Two-electron density-matrix bounds for trisulfane (HSSSH) with its H1–S1–S2–S3 dihedral at 150°, (6e, 6o)

The model geometry is C2, with these bond lengths in Å: S1–S2, S2–S3 2.07; S1–H1, S3–H2 1.35. Angles: S3–S2–S1 107°, H1–S1–S2 98°. Dihedral: S3–S2–S1–H1 86°. From there the two halves turn rigidly about S1–S2, until the dihedral H1–S1–S2–S3 is 150°. H is the Coulomb Hamiltonian of 6 electrons in the 6 natural orbitals of a singlet CASSCF/cc-pVDZ solution, with 22 inner orbitals kept full. This finite model is defined by its integrals in double precision, and its lower bounds say nothing about the continuum.

Orbitals (main atomic weights):
1: σ(S1–H1); S1 3p 55%, H1 1s 37%
2: σ(S–S); S2 3p 39%, S1 3p 36%
3: σ(S2–S3); S2 3p 49%, S3 3p 33%
4: σ*(S–S); S2 3p 32%, S3 3p 26%, S1 3p 20%
5: σ*(S–S); S2 3p 46%, S1 3p 23%
6: σ*(S1–H1); H1 1s 49%, S1 3p 37%

The determinant Φ with occupations |222000⟩ lies at −1193.7456 hartree. E is H's lowest singlet eigenvalue, in millihartree (mEh) from there, and −E will be called the correlation energy. How closely does each positivity condition bound E, and what does it forbid?

Energy bounds are rounded outwards (lower ones down, upper ones up). The gaps and percentages that follow come from the printed numbers, and are rounded down where marked ≥.

⟨H⟩ is linear in the one- and two-electron density matrices (the moments), so its minimum under conditions that every state obeys is a lower bound, here certified in interval arithmetic. The minimizing moments are called the optimum. With annihilators a, occupations n = a†a and their total N, ⟨B†B⟩ ≥ 0 for any linear combination B of monomials aa (D), a†a† (Q) or a†a (G). For aaa (T1) or a†aa (T2), the three-electron terms cancel in ⟨B†B + BB†⟩ ≥ 0. The moments are spin-invariant, and obey the sum rules ⟨X(N − 6)⟩ = ⟨XS_z⟩ = 0 for X = 1 or a†a. So the 6 electrons form 6 singlet and 9 triplet pairs, as do the 6 holes. The 372 distinct moments fill blocks of these sizes.
operators | size
D, Q, spin 0 | 21
D, Q, spin 1 | 15
G, spin 0 | 36
G, spin 1 | 36
T1, spin 1/2 | 70
T1, spin 3/2 | 20
T2, spin 1/2 | 216
T2, spin 3/2 | 90

H couples Φ by V = 105 mEh to a function with occupations |211110⟩ that lies Δ = 1170 above it, so those two alone reach about Δ/2 − √(V² + Δ²/4) = −9.3. Full CI (175 singlet functions) gives a state Ψ with the leading weights |222000⟩ 0.959, |211110⟩ 0.0096, |022002⟩ 0.0075, |220200⟩ 0.0073, |202020⟩ 0.0045, |202200⟩ 0.0022 and occupations 1.977, 1.970, 1.969, 0.034, 0.026, 0.023. Ψ proves E ≤ −48.1616 and is numerically exact, so a lower bound's gap to that is its own slack. Among cheaper upper bounds, CISD (55 functions) gives −46.87, CISDT (120 functions) gives −46.92 and CISDTQ (165 functions) gives −48.1521.

In the ladder, Pauli caps each spin orbital at one electron. An eigenvalue is the least value of a condition's mean square over B with coefficients of norm 1, and the last column has those below −10⁻⁵ of the next two conditions, at each optimum.
conditions | E ≥ | gap | gap over −E | seconds | eigenvalues
D | −1709 | 1660.8384 | 3448% | 0.06 | Q −2.0, G −6.0
D+Pauli | −1174 | 1125.8384 | 2338% | 0.07 | Q −1.0, G −2.8
DQ | −115.5 | 67.3384 | 140% | 0.08 | G −0.21, T1 −0.10
DG | −51.54 | 3.3784 | 7.0% | 0.2 | Q −0.017, T1 −0.013
DQG | −50.69 | 2.5284 | 5.2% | 0.2 | T1 −0.0038, T2 −0.0065
DQG+T1 | −48.495 | 0.3334 | 0.69% | 0.3 | T2 −0.0021
DQG+T2 | −48.1972 | 0.0356 | 0.074% | 1.6 | –
DQG+T1+T2 | −48.1970 | 0.0354 | 0.074% | 2.1 | –

D alone lets orbital 1 [σ(S1–H1)] hold 2.86 electrons, and Pauli closes 32% of the D gap.

The D+Pauli optimum violates Q, for example on orbital 1 [σ(S1–H1)]. For B = a†₁↑a†₁↓, B†B = (1−n₁↑)(1−n₁↓) = 1 − n₁↑ − n₁↓ + n₁↑n₁↓ has the mean 0.009 in Ψ, but −0.770 in that optimum. In all, Q closes 94% of the D+Pauli gap. Imposing this inequality alone gives E ≥ −1045, or 12% of the gain from Q.

The DQ optimum violates G, for example on orbitals 2 [σ(S–S)], 3 [σ(S2–S3)] and 4, 5 [σ*(S–S)]. Take B₁ = a†₅↓a₂↓, B₂ = a†₄↓a₃↓, B₃ = a†₃↑a₄↑ and B₄ = a†₂↑a₅↑.
rounded mean of | Ψ | DQ
B₁†B₁ = n₂↓(1−n₅↓) = n₂↓ − n₂↓n₅↓ | 0.981 | 0.948
B₂†B₂ = n₃↓(1−n₄↓) = n₃↓ − n₃↓n₄↓ | 0.979 | 0.947
B₃†B₃ = (1−n₃↑)n₄↑ = n₄↑ − n₃↑n₄↑ | 0.012 | 0.048
B₄†B₄ = (1−n₂↑)n₅↑ = n₅↑ − n₂↑n₅↑ | 0.009 | 0.041
B₁†B₂ = a†₂↓a₅↓a†₄↓a₃↓ = −a†₂↓a†₄↓a₅↓a₃↓ | 0.009 | 0.008
B₁†B₃ = a†₂↓a₅↓a†₃↑a₄↑ = −a†₂↓a†₃↑a₅↓a₄↑ | −0.055 | −0.149
B₁†B₄ = a†₂↓a₅↓a†₂↑a₅↑ = a†₂↑a†₂↓a₅↓a₅↑ | −0.067 | −0.178
B₂†B₃ = a†₃↓a₄↓a†₃↑a₄↑ = a†₃↑a†₃↓a₄↓a₄↑ | −0.085 | −0.171
B₂†B₄ = a†₃↓a₄↓a†₂↑a₅↑ = −a†₂↑a†₃↓a₅↑a₄↓ | −0.055 | −0.149
B₃†B₄ = a†₄↑a₃↑a†₂↑a₅↑ = −a†₂↑a†₄↑a₅↑a₃↑ | 0.009 | 0.008
For B = B₁ + B₂ + 3B₃ + 3B₄, the last column gives ⟨B†B⟩ = 0.948 + 0.947 + 9×0.048 + 9×0.041 + 2×0.008 − 6×0.149 − 6×0.178 − 6×0.171 − 6×0.149 + 18×0.008 = −1.026, against 0.757 in Ψ. In all, G closes 96% of the DQ gap. Imposing this 4×4 block alone gives E ≥ −112.7, or 4.3% of the gain from G. All of G on these 4 orbitals gives E ≥ −91.7, or 37% of that gain.

The DG optimum violates Q, for example on orbitals 2 [σ(S–S)], 3 [σ(S2–S3)] and 4 [σ*(S–S)]. Take B₁ = a†₄↑a†₄↓, B₂ = a†₃↑a†₃↓ and B₃ = a†₂↑a†₂↓.
rounded mean of | Ψ | DG
B₁†B₁ = (1−n₄↑)(1−n₄↓) = 1 − n₄↑ − n₄↓ + n₄↑n₄↓ | 0.9760 | 0.9796
B₂†B₂ = (1−n₃↑)(1−n₃↓) = 1 − n₃↑ − n₃↓ + n₃↑n₃↓ | 0.0097 | 0.0091
B₃†B₃ = (1−n₂↑)(1−n₂↓) = 1 − n₂↑ − n₂↓ + n₂↑n₂↓ | 0.0080 | 0.0060
B₁†B₂ = a₄↓a₄↑a†₃↑a†₃↓ = a†₃↑a†₃↓a₄↓a₄↑ | −0.0854 | −0.1001
B₁†B₃ = a₄↓a₄↑a†₂↑a†₂↓ = a†₂↑a†₂↓a₄↓a₄↑ | −0.0471 | −0.0551
B₂†B₃ = a₃↓a₃↑a†₂↑a†₂↓ = a†₂↑a†₂↓a₃↓a₃↑ | 0.0055 | 0.0007
For B = B₁ + 6B₂ + 4B₃, the last column gives ⟨B†B⟩ = 0.9796 + 36×0.0091 + 16×0.0060 − 12×0.1001 − 8×0.0551 + 48×0.0007 = −0.2052, against 0.3156 in Ψ. In all, Q closes 25% of the DG gap. Imposing this 3×3 block alone gives E ≥ −51.48, or 7.1% of the gain from Q. All of Q on these 3 orbitals gives E ≥ −51.46, or 9.4% of that gain.

The DQG optimum violates T1, for example on orbitals 1 [σ(S1–H1)], 2 [σ(S–S)], 3 [σ(S2–S3)] and 6 [σ*(S1–H1)]. Take B₁ = a₆↑a₃↑a₂↑ and B₂ = a₆↑a₃↑a₁↑ (braces are anticommutators).
rounded mean of | Ψ | DQG
{B₁†, B₁} = n₂↑n₃↑n₆↑ + (1−n₂↑)(1−n₃↑)(1−n₆↑) = 1 − n₂↑ − n₃↑ − n₆↑ + n₂↑n₃↑ + n₂↑n₆↑ + n₃↑n₆↑ | 0.0096 | 0.0072
{B₂†, B₂} = n₁↑n₃↑n₆↑ + (1−n₁↑)(1−n₃↑)(1−n₆↑) | 0.0014 | 0.0007
{B₁†, B₂} = [n₃↑n₆↑ − (1−n₃↑)(1−n₆↑)]a†₂↑a₁↑ = −(1 − n₃↑ − n₆↑)a†₂↑a₁↑ | 0.0034 | 0.0030
In the last column the cross term's size exceeds the Cauchy–Schwarz limit √(0.0072×0.0007) = 0.0022. For B = B₁ − 2B₂, ⟨B†B + BB†⟩ = 0.0072 + 4×0.0007 − 4×0.0030 = −0.0020, against 0.0016 in Ψ. In all, T1 closes 87% of the DQG gap. Imposing this 2×2 block alone gives E ≥ −50.67, or 0.9% of the gain from T1. All of T1 on these 4 orbitals gives E ≥ −50.64, or 2.3% of that gain.

The DQG optimum violates T2, for example on orbitals 2 [σ(S–S)], 3 [σ(S2–S3)] and 4, 5 [σ*(S–S)]. Take B₁ = a†₂↓a₅↓a₃↑ and B₂ = a†₃↓a₄↓a₃↑.
rounded mean of | Ψ | DQG
{B₁†, B₁} = (1−n₂↓)n₃↑n₅↓ + n₂↓(1−n₃↑)(1−n₅↓) = n₂↓ − n₂↓n₃↑ − n₂↓n₅↓ + n₃↑n₅↓ | 0.0141 | 0.0153
{B₂†, B₂} = n₃↑(1−n₃↓)n₄↓ + (1−n₃↑)n₃↓(1−n₄↓) | 0.0071 | 0.0045
{B₁†, B₂} = −[n₃↑ + (1−n₃↑)]a†₃↓a†₅↓a₄↓a₂↓ = −a†₃↓a†₅↓a₄↓a₂↓ | 0.0089 | 0.0093
In the last column the cross term's size exceeds the Cauchy–Schwarz limit √(0.0153×0.0045) = 0.0083. For B = B₁ − 2B₂, ⟨B†B + BB†⟩ = 0.0153 + 4×0.0045 − 4×0.0093 = −0.0039, against 0.0069 in Ψ. In all, T2 closes 99% of the DQG gap. Imposing this 2×2 block alone gives E ≥ −50.67, or 0.8% of the gain from T2. All of T2 on these 4 orbitals gives E ≥ −50.25, or 18% of that gain.

T2 closes 89% of the DQG+T1 gap. Its eigenvalue −0.0021 at that optimum belongs to B = 0.30 n₆↑a₁↑ + 0.29 n₆↓a₁↑ + 0.28 n₄↑a₃↑ + 0.25 n₄↓a₃↑ + 0.24 a†₄↑a₅↑a₃↑ + …

The optima's moments, here and above, are uncertified. In this selection, n with no arrow counts both spins, and S is an orbital's spin.
rounded mean of | Ψ | DQG+T1+T2 | DQG+T1 | DQG | DQ
n₁ | 1.977 | 1.977 | 1.977 | 1.976 | 1.907
n₂ | 1.970 | 1.970 | 1.970 | 1.970 | 1.910
n₃ | 1.969 | 1.969 | 1.969 | 1.966 | 1.897
n₄ | 0.034 | 0.034 | 0.035 | 0.035 | 0.098
n₅ | 0.026 | 0.026 | 0.026 | 0.030 | 0.095
n₆ | 0.023 | 0.023 | 0.023 | 0.024 | 0.094
a†₆↑a†₆↓a₁↓a₁↑ | −0.088 | −0.088 | −0.088 | −0.089 | −0.143
a†₄↑a†₄↓a₃↓a₃↑ | −0.085 | −0.086 | −0.086 | −0.096 | −0.171
a†₅↑a†₅↓a₂↓a₂↑ | −0.067 | −0.068 | −0.068 | −0.077 | −0.178
S₄·S₅ | −0.008 | −0.008 | −0.008 | −0.007 | −0.005
S₂·S₃ | −0.007 | −0.007 | −0.007 | −0.005 | −0.006

So −48.1970 ≤ E ≤ −48.1616. CISD provably holds at least 46.87/50.69 ≥ 92.4% of the correlation energy by DQG, and 46.87/48.1970 ≥ 97.2% by DQG+T1+T2.